Adding strictly correlated electrons to 10 sites of a diamond lattice

A finite lattice model has any number of electrons, at most one per site. With coordinates in units of 1/√3, the sites are A (1,2,0), B (0,3,1), C (1,4,2), D (0,1,3), E (2,3,3), F (3,0,4), G (1,2,4), H (3,4,4), J (2,1,5), K (4,3,5). The softened Coulomb pair energy 200/√(r² + 2) is rounded to w = 115, 93, 84, 74, 69, 63, 60, 56, 54 at squared distances r² = 1, 8/3, 11/3, 16/3, 19/3, 8, 9, 32/3, 35/3. For 0 ≤ x ≤ 0.9 the mean occupations are ρ = A 0.2, B 0.1 + x, C 0.6, D 0.6, E 0.9, F 0.1 + x, G 0.9, H 0.5, J 0.5, K x. A plan is a mixture of configurations (lists of occupied sites) with these means, and V(x) is the least mean repulsion of any plan.

The pair energies are
    B   C  D   E  F   G   H   J   K
A 115  93 84  84 63  74  63  60  54
B     115 93  93 60  84  69  63  56
C         84 115 63  93  93  69  69
D             93 84 115  69  93  63
E                84 115 115  93  93
F                    93  74 115  84
G                        93 115  84
H                            84 115
J                                93

Lower bounds. For a potential u on the sites, let c be the least of repulsion minus summed u over the 1024 configurations. Averaging over a plan gives V(x) ≥ c + Σ u_i ρ_i(x), a line of slope u_B + u_F + u_K. Each u below is optimal at the stated x, and a configuration that attains c is in brackets.
1. At x = 0, u = (305, 339, 376, 383, 439, 324, 442, 361, 368, 309) has c = 905 − 1930 = −1025 (ADEGH) and Σuρ = 1740.1 + 972x, so V ≥ 715.1 + 972x.
2. At x = 0.9, u = (537, 586, 611, 601, 687, 567, 675, 607, 617, 573) has c = 2306 − 4773 = −2467 (ABCFGHJK) and Σuρ = 2787.7 + 1726x, so V ≥ 320.7 + 1726x.
3. Lines 1 and 2 cross at x ≈ 0.52, where u = (382, 428, 466, 459, 530, 423, 524, 466, 472, 426) has c = 1304 − 2800 = −1496 (ACEGJK) and Σuρ = 2134.1 + 1277x, so V ≥ 638.1 + 1277x.
4. Lines 1 and 3 cross at x ≈ 0.25, where u = (377, 405, 447, 449, 510, 408, 513, 432, 452, 393) has c = 1240 − 2628 = −1388 (ACDEJK) and Σuρ = 2057 + 1206x, so V ≥ 669 + 1206x.
5. Lines 2 and 3 cross at x ≈ 0.71, where u = (459, 508, 539, 532, 615, 499, 606, 535, 548, 495) has c = 1809 − 3770 = −1961 (ABEFGHJ) and Σuρ = 2475.5 + 1502x, so V ≥ 514.5 + 1502x.
6. Lines 1 and 4 cross at x ≈ 0.20, where u = (311, 339, 376, 383, 439, 330, 442, 361, 374, 315) has c = 911 − 1942 = −1031 (ACEGJ) and Σuρ = 1744.9 + 984x, so V ≥ 713.9 + 984x.
7. Lines 3 and 4 cross at x ≈ 0.44, where u = (382, 425, 463, 456, 518, 414, 520, 433, 460, 393) has c = 1240 − 2672 = −1432 (ACDEJK) and Σuρ = 2092.4 + 1232x, so V ≥ 660.4 + 1232x.
8. Lines 3 and 5 cross at x ≈ 0.55, where u = (439, 485, 523, 516, 587, 480, 581, 523, 529, 483) has c = 1707 − 3545 = −1838 (ACDFGHK) and Σuρ = 2384.9 + 1448x, so V ≥ 546.9 + 1448x.
9. Lines 2 and 5 cross at x ≈ 0.87, where u = (469, 518, 543, 533, 619, 499, 607, 539, 549, 505) has c = 1809 − 3800 = −1991 (ABEFGHJ) and Σuρ = 2488.5 + 1522x, so V ≥ 497.5 + 1522x.
10. Lines 4 and 6 cross at x ≈ 0.20, where u = (377, 405, 442, 449, 505, 403, 508, 427, 447, 388) has c = 1240 − 2608 = −1368 (ACDEJK) and Σuρ = 2039.5 + 1196x, so V ≥ 671.5 + 1196x.
11. Lines 4 and 7 cross at x ≈ 0.33, where u = (381, 423, 461, 454, 515, 408, 517, 433, 452, 393) has c = 1240 − 2656 = −1416 (ACDEJK) and Σuρ = 2079.6 + 1224x, so V ≥ 663.6 + 1224x.
12. Lines 3 and 7 cross at x ≈ 0.50, where u = (382, 427, 465, 458, 520, 414, 522, 435, 462, 395) has c = 1240 − 2682 = −1442 (ACDEJK) and Σuρ = 2100.6 + 1236x, so V ≥ 658.6 + 1236x.
13. Lines 5 and 8 cross at x = 0.6, where u = (452, 498, 536, 529, 612, 496, 600, 535, 545, 495) has c = 1784 − 3720 = −1936 (ACDEFGK) and Σuρ = 2459.6 + 1489x, so V ≥ 523.6 + 1489x.
14. Lines 8 and 13 cross at x ≈ 0.57, where u = (449, 495, 533, 526, 600, 493, 594, 526, 542, 486) has c = 1707 − 3607 = −1900 (ACDFGHK) and Σuρ = 2432.6 + 1474x, so V ≥ 532.6 + 1474x.

Upper bounds. At both ends, and wherever the highest line changes, a plan attains it:
x = 0: 0.4 CEGJ + 0.2 ADEGH + 0.1 BDEHJ + 0.1 CDEG + 0.1 CDFGH + 0.1 DEGH costs 0.4·600 + 0.2·905 + 0.1·865 + 0.1·615 + 0.1·861 + 0.1·600 = 715.1.
Lines 1 and 6, x = 1.2/12 = 0.1: 0.3 CEGJ + 0.2 ADEGH + 0.1 BDEHJ + 0.1 BEGHJ + 0.1 CDEFG + 0.1 CDEGK + 0.1 CDFGH costs 0.3·600 + 0.2·905 + 0.1·865 + 0.1·924 + 0.1·939 + 0.1·924 + 0.1·861 = 812.3.
Lines 6 and 10, x = 42.4/212 = 0.2: 0.2 BEGHJ + 0.2 CDEFG + 0.2 CDEGK + 0.1 ACEGJ + 0.1 AEGHJ + 0.1 BDEHJ + 0.1 CDFGH costs 0.2·924 + 0.2·939 + 0.2·924 + 0.1·911 + 0.1·896 + 0.1·865 + 0.1·861 = 910.7.
Lines 10 and 4, x = 2.5/10 = 0.25: 0.3 BEGHJ + 0.25 CDEFG + 0.15 CDEGK + 0.1 ACDEJK + 0.05 ACDGHJ + 0.05 AEGHJ + 0.05 BEFGH + 0.05 CDFGH costs 0.3·924 + 0.25·939 + 0.15·924 + 0.1·1240 + 0.05·1282 + 0.05·896 + 0.05·880 + 0.05·861 = 970.5.
Lines 4 and 11, x = 5.4/18 = 0.3: 0.3 BEGHJ + 0.2 CDEFG + 0.1 ACDEJK + 0.1 ACDGHJ + 0.1 BEFGH + 0.1 CDEFGK + 0.1 CDEGK costs 0.3·924 + 0.2·939 + 0.1·1240 + 0.1·1282 + 0.1·880 + 0.1·1332 + 0.1·924 = 1030.8.
Lines 11 and 7, x = 3.2/8 = 0.4: 0.3 BEGHJ + 0.2 CDEFGK + 0.1 ACDEJK + 0.1 ACDGHJ + 0.1 BCEFGK + 0.1 BDEFGH + 0.1 CDEFG costs 0.3·924 + 0.2·1332 + 0.1·1240 + 0.1·1282 + 0.1·1301 + 0.1·1334 + 0.1·939 = 1153.2.
Lines 7 and 12, x = 1.8/4 = 0.45: 0.2 BDEFGH + 0.2 BEGHJ + 0.2 CDEFGK + 0.1 ACDEJK + 0.1 BCEFGK + 0.05 ACDGHJ + 0.05 ACEGJK + 0.05 BCFGHJ + 0.05 CDEGJ costs 0.2·1334 + 0.2·924 + 0.2·1332 + 0.1·1240 + 0.1·1301 + 0.05·1282 + 0.05·1304 + 0.05·1283 + 0.05·985 = 1214.8.
Lines 12 and 3, x = 20.5/41 = 0.5: 0.3 BDEFGH + 0.2 ACEGJK + 0.2 CDEFGK + 0.1 BCDEJK + 0.1 BCFGHJ + 0.1 BEGHJ costs 0.3·1334 + 0.2·1304 + 0.2·1332 + 0.1·1285 + 0.1·1283 + 0.1·924 = 1276.6.
Lines 3 and 8, x = 91.2/171 = 8/15: 1/3 BDEFGH + 0.2 ACEGJK + 1/6 CDEFGK + 0.1 BCEGJK + 0.1 BCFGHJ + 1/30 BCDEJK + 1/30 BDEFHJ + 1/30 BDEHJK costs (1/3)·1334 + 0.2·1304 + (1/6)·1332 + 0.1·1350 + 0.1·1283 + (1/30)·1285 + (1/30)·1282 + (1/30)·1285 = 7915/6.
Lines 8 and 14, x = 14.3/26 = 0.55: 0.3 BDEFGH + 0.2 BCEGJK + 0.15 ACEGJK + 0.15 CDEFGK + 0.1 BDEFHJ + 0.05 ACDFGHK + 0.05 BCFGHJ costs 0.3·1334 + 0.2·1350 + 0.15·1304 + 0.15·1332 + 0.1·1282 + 0.05·1707 + 0.05·1283 = 1343.3.
Lines 14 and 13, x = 9/15 = 0.6: 0.3 BDEFGH + 0.2 BCEGJK + 0.1 ACDFGHK + 0.1 ACEGJK + 0.1 BCDEFJK + 0.1 BEFGHJ + 0.1 CDEFGK costs 0.3·1334 + 0.2·1350 + 0.1·1707 + 0.1·1304 + 0.1·1775 + 0.1·1350 + 0.1·1332 = 1417.
Lines 13 and 5, x = 9.1/13 = 0.7: 0.2 ACDEFGK + 0.2 BCEGJK + 0.2 BEFGHJ + 0.1 BCDEFJK + 0.1 BCDFGHK + 0.1 BDEFGH + 0.1 BDEFGHK costs 0.2·1784 + 0.2·1350 + 0.2·1350 + 0.1·1775 + 0.1·1753 + 0.1·1334 + 0.1·1829 = 1565.9.
Lines 5 and 9, x = 17/20 = 0.85: 0.25 BDEFGHK + 0.2 BCEFGJK + 0.15 ABEFGHJ + 0.1 BCDEFGK + 0.1 BCDEFJK + 0.1 BCDFGHK + 0.05 ACDEFGK + 0.05 BCEGJK costs 0.25·1829 + 0.2·1849 + 0.15·1809 + 0.1·1833 + 0.1·1775 + 0.1·1753 + 0.05·1784 + 0.05·1350 = 1791.2.
Lines 9 and 2, x = 176.8/204 = 13/15: 7/30 BCEFGJK + 7/30 BDEFGHK + 2/15 ABEFGHJ + 2/15 BCDEFGK + 0.1 BCDEFJK + 0.1 BCDFGHK + 1/30 ABEGHJK + 1/30 ACDEFGK costs (7/30)·1849 + (7/30)·1829 + (2/15)·1809 + (2/15)·1833 + 0.1·1775 + 0.1·1753 + (1/30)·1815 + (1/30)·1784 = 54497/30.
x = 0.9: 0.3 BCEFGJK + 0.2 BDEFGHK + 0.1 ABDEFGHK + 0.1 ABEFGHJ + 0.1 BCDEFGK + 0.1 BCDEFJK + 0.1 BCDFGHK costs 0.3·1849 + 0.2·1829 + 0.1·2366 + 0.1·1809 + 0.1·1833 + 0.1·1775 + 0.1·1753 = 1874.1.
Mixing neighbouring plans attains it in between, so V is exact throughout. Its greatest sag below its end-to-end chord is 82.75, and relative to that the largest gap was 99.74% with 2 lines, 43% with 3 or 4, 3.3% with 5 to 7, 1.6% with 8 to 12 and 0.57% with 13.

At a kink two potentials are optimal, so their difference stops a combination of counts n from fluctuating:
x | slope | in every optimal plan
0.1 | 972 → 984 | n(AFJK) = 1
0.2 | 984 → 1196 | 73n(FJK) + 66n(ABCDEGH) = 337
0.25 | 1196 → 1206 | n(CEFGHJK) = 4
0.3 | 1206 → 1224 | 18n(B) + 14n(C) + 5n(DE) + 4n(AG) + n(H) = 28, and also n(BC) = 1
0.4 | 1224 → 1232 | 8n(J) + 6n(F) + 3n(EG) + 2n(BCD) + n(A) = 16, and also n(FJ) = 1
0.45 | 1232 → 1236 | n(BCDEGHJK) = 5
0.5 | 1236 → 1277 | 31n(HK) + 10n(EJ) + 9n(F) + 2n(G) + n(BCD) = 54, and also n(HK) = 1
8/15 | 1277 → 1448 | n(ABCDEFGHJK) = 6
0.55 | 1448 → 1474 | 13n(EFGJ) + 10n(ABCD) + 3n(HK) = 62, and also n(EFGHJK) = 4
0.6 | 1474 → 1489 | 4n(E) + 3n(HK) + 2n(G) + n(ABCDFJ) = 12, and also n(EHK) = 2
0.7 | 1489 → 1502 | 10n(B) + 7n(A) + 6n(G) + 3n(CDEFJ) = 25, and also n(AB) = 1
0.85 | 1502 → 1522 | 10n(ABK) + 4n(CEH) + n(DGJ) = 30, and also n(ABK) = 2
13/15 | 1522 → 1726 | n(ABCDEFGHJK) = 7
For any bias b between 984 and 1196, V(x) − bx is least at x = 0.2. Of the slope's overall rise of 754, the kinks where the total number is sharp carry 212 at x = 0.2 (five electrons), 171 at x = 8/15 (six electrons) and 204 at x = 13/15 (seven electrons).